4 + 4 unequal charges on the sphere S² with the Coulomb repulsion 1/r

8 classical particles lie on the unit sphere in ℝ³: 4 of kind A with charge q = 1 and 4 of kind B with charge q = 4. A pair at chord distance r has the energy qq′ times 1/r. Enclose the lowest total energy E₀.

Bounds are rounded outwards (lower ones down, upper ones up). Unless stated otherwise, gaps come from the printed bounds, and shares of the gap are rounded so that they add up.

With t = x·y = 1 − r²/2, two unit charges have f(t) = 1/(2 − 2t)^(1/2). The zonal polynomials of S² are P₁ = t, P₂ = (3t² − 1)/2, P₃ = (5t³ − 3t)/2, P₄ = (35t⁴ − 30t² + 3)/8, … By the addition theorem, Σ_ij z_i z_j P_k(t_ij) ≥ 0 for any weights z.

First take z = q. Then any h = Σ c_k P_k ≤ f with c₁, c₂, … ≥ 0 gives E₀ ≥ [400c₀ − 68h(1)]/2, as Σq = 20 and Σq² = 68. That is the Delsarte–Yudin problem for M = 100/17 ≈ 5.882 equal particles. If their low multipoles vanished, a particle's partners would have Σ t^j = M⟨t^j⟩ − 1, with the uniform average ⟨t^j⟩, that is −1, 0.9608, −1, … The best h of degree m touches f at the nodes t of their Gauss or Radau rule, with weights w, and proves 34 Σ w f. The table uses the unrounded t and w.
m | t (w) | f(t) | lower bound
1 | −0.205 (4.88) | 0.6442 | 106.93
2 | −1 (0.96), −0.010 (3.92) | 0.5000, 0.7036 | 110.14

A single h touches f at the same t for all pairs, whatever their charges. Instead give pairs of the kinds a and b their own h_ab = c_ab + Σ G_k[a, b] P_k ≤ f. If the matrices G_k are positive semidefinite, each multipole term T_k = ½ Σ_ij q_i q_j G_k[a_i, a_j] P_k(t_ij) is nonnegative, and E is a constant plus Σ_pairs qq′(f − h_ab) + Σ T_k. A certificate of degree 3, checked in interval arithmetic, is
h_AA = 0.8228 + 0.5798 P₁ + 0.3704 P₂ + 0.1905 P₃
h_AB = 0.79862 + 0.4452 P₁ + 0.1915 P₂ + 0.0466 P₃
h_BB = 0.75419 + 0.3419 P₁ + 0.0991 P₂ + 0.0114 P₃
The G_k pass an exact positivity test, with determinants 3.1×10⁻⁵, 3.4×10⁻⁵, 1.4×10⁻⁷. The constant is qq′c_ab for each pair, less ½q² Σ_k G_k[a, a] for each particle:
E₀ ≥ 6 × 0.8228 + 64 × 0.79862 + 96 × 0.75419 − 2 × 1.1407 − 32 × 0.4524 = 111.69252.

Semidefinite programs give the best certificates. The middle columns are the dual optimum's nearest shell with at least 0.05 partners, as t (partners), and are uncertified.
degree | A around A | A around B | B around B | lower bound | seconds
1 | 0.069 (3) | −0.097 (4) | −0.292 (3) | 107.33 | 0.07
2 | 0.415 (3) | 0.165 (2.82) | −0.183 (2.72) | 111.000 | 0.1
3 | 0.627 (1.07) | 0.239 (3) | −0.203 (2.57) | 111.702 | 0.1
4 | 0.618 (1.1) | 0.246 (2.94) | −0.199 (2.56) | 111.740 | 0.2
7 | 0.612 (0.77) | 0.263 (2.98) | −0.175 (2.29) | 111.8354 | 0.4
14 | 0.612 (0.77) | 0.263 (2.98) | −0.175 (2.29) | 111.8354 | 0.6

The best of 800 numerical descents (point group D2d) has its nearest pairs in these ranges (up to four in a row).
pairs | t (partners) | energy of all such pairs
A around A | 0.5 (1), −0.75 (2) | 4.1304
A around B | 0.29 (2), 0.19 (1), −0.76 (1) | 47.8638
B around B | −0.11 (2), −0.78 (1) | 59.9180
So 111.8354 ≤ E₀ ≤ 111.9122. Relative to the correlation energy (the 54.09 saved over random positions), the gap is 3.3% with a single h of degree 2, and with matrices 8.5% at degree 1, 1.7% at 2, 0.39% at 3, 0.32% at 4, 0.14% at 7 and 0.14% at 14.

From unrounded values, the last gap comes from f − h on AB pairs (23%), f − h on BB pairs (23%), T₄ (17%), f − h on AA pairs (14%) and other terms, each no larger (23% in all). In the degree-14 certificate, the top eigenvectors of G₁, G₂, …, times the charges, weight a B 3, 2, 0.87, −0.32, −1.48 times as much as an A, against the charge ratio 4.